Casimir inequalities for the spin-(1, ½, 1, ½, ½) Heisenberg Lieb ladder

Each cell n ∈ ℤ has spins aₙ, bₙ, cₙ, dₙ and fₙ of lengths 1, ½, 1, ½ and ½ (ħ = 1), and

H = Σₙ [aₙ·dₙ + dₙ·aₙ₊₁ + cₙ·fₙ + fₙ·cₙ₊₁ + 2 (aₙ·bₙ + bₙ·cₙ)].

Bound the ground-state energy per cell, e, in exact rationals by adding angular momenta.

Bounds and percentage ranges are rounded outwards (lower ends down, upper ends up). The gap and percentages come from the printed bounds.

Averaged over n, let x = ⟨aₙ·dₙ + cₙ·fₙ + dₙ·aₙ₊₁ + fₙ·cₙ₊₁⟩/4 and y = ⟨aₙ·bₙ + bₙ·cₙ⟩/2, so that e = 4x + 4y. A block here is two groups of spins, with one coupling inside each and one between them. The pairs in a group of total length A add up to [A(A + 1) − Σs(s + 1)]/2, and groups of lengths A ≥ B have a scalar product in [−B(A + 1), AB]. A block's lowest level, averaged over its images under the lattice's symmetries, is a linear inequality on the means, and a linear program combines these.

Single bonds give x ≥ −1 and y ≥ −1, so e ≥ −4 − 4 = −8.

Blocks of three spins:
- d₁·(a₁ + a₂) ≥ −½×(2 + 1), so x ≥ −3/4 (the last optimum had −1).
- b₁·(a₁ + c₁) ≥ −½×(2 + 1), so y ≥ −3/4 (was −1).
Then e = 4x + 4y ≥ −3 − 3 = −6. An optimal point is x = −3/4, y = −3/4. Such blocks of four, five or six gain nothing in x and y alone.

All two-group blocks of up to six among seven consecutive spins (ordered a₁, b₁, c₁, d₁, f₁, a₂, …), with 13 unknowns, stay at −6.

From above, take products of blocks in which two groups at full length are coupled to their least total spin. The projection theorem gives the moments, and a bond between blocks has their product. Periods of 1 and 2 cells were searched.
- Single spins, repeated every cell: point a₁, c₁ up and b₁, d₁, f₁ down. Then x = −1/2 and y = −1/2, so e ≤ −4.
- Pairs: nothing lower was found.
- Up to five spins, repeated every cell: couple a₁ + c₁ (spin 2) with b₁ to total spin 3/2, pointing up, so that, for example, ⟨a₁·b₁⟩ = −3/4, ⟨aᶻ₁⟩ = 9/10 and ⟨bᶻ₁⟩ = −3/10; point d₁, f₁ down. Then x = −9/20 and y = −3/4, so e ≤ −24/5 = −4.8.

Numerically, locally translation-invariant density matrices on 9 spins certify e ≥ −5.786 (1 s for the best cluster tried), and a matrix-product state of bond dimension 32 certifies e ≤ −5.635 (0.8 s). The gap between the rational bounds −6 and −24/5 is 1.20, about 21% of |e| ≈ 5.635. By the numerical bounds, the rational lower bound's own error is 17 to 31% of that gap.

The matrix-product state has x = −0.685 and y = −0.724 (uncertified). Its excess over −6, which includes its own error, is the sum of each inequality's slack times its multiplier:

inequality | slack | multiplier | product
x ≥ −3/4 | 0.065 | 4 | 0.260
y ≥ −3/4 | 0.026 | 4 | 0.104

These products, from the rounded means, add up to 0.364.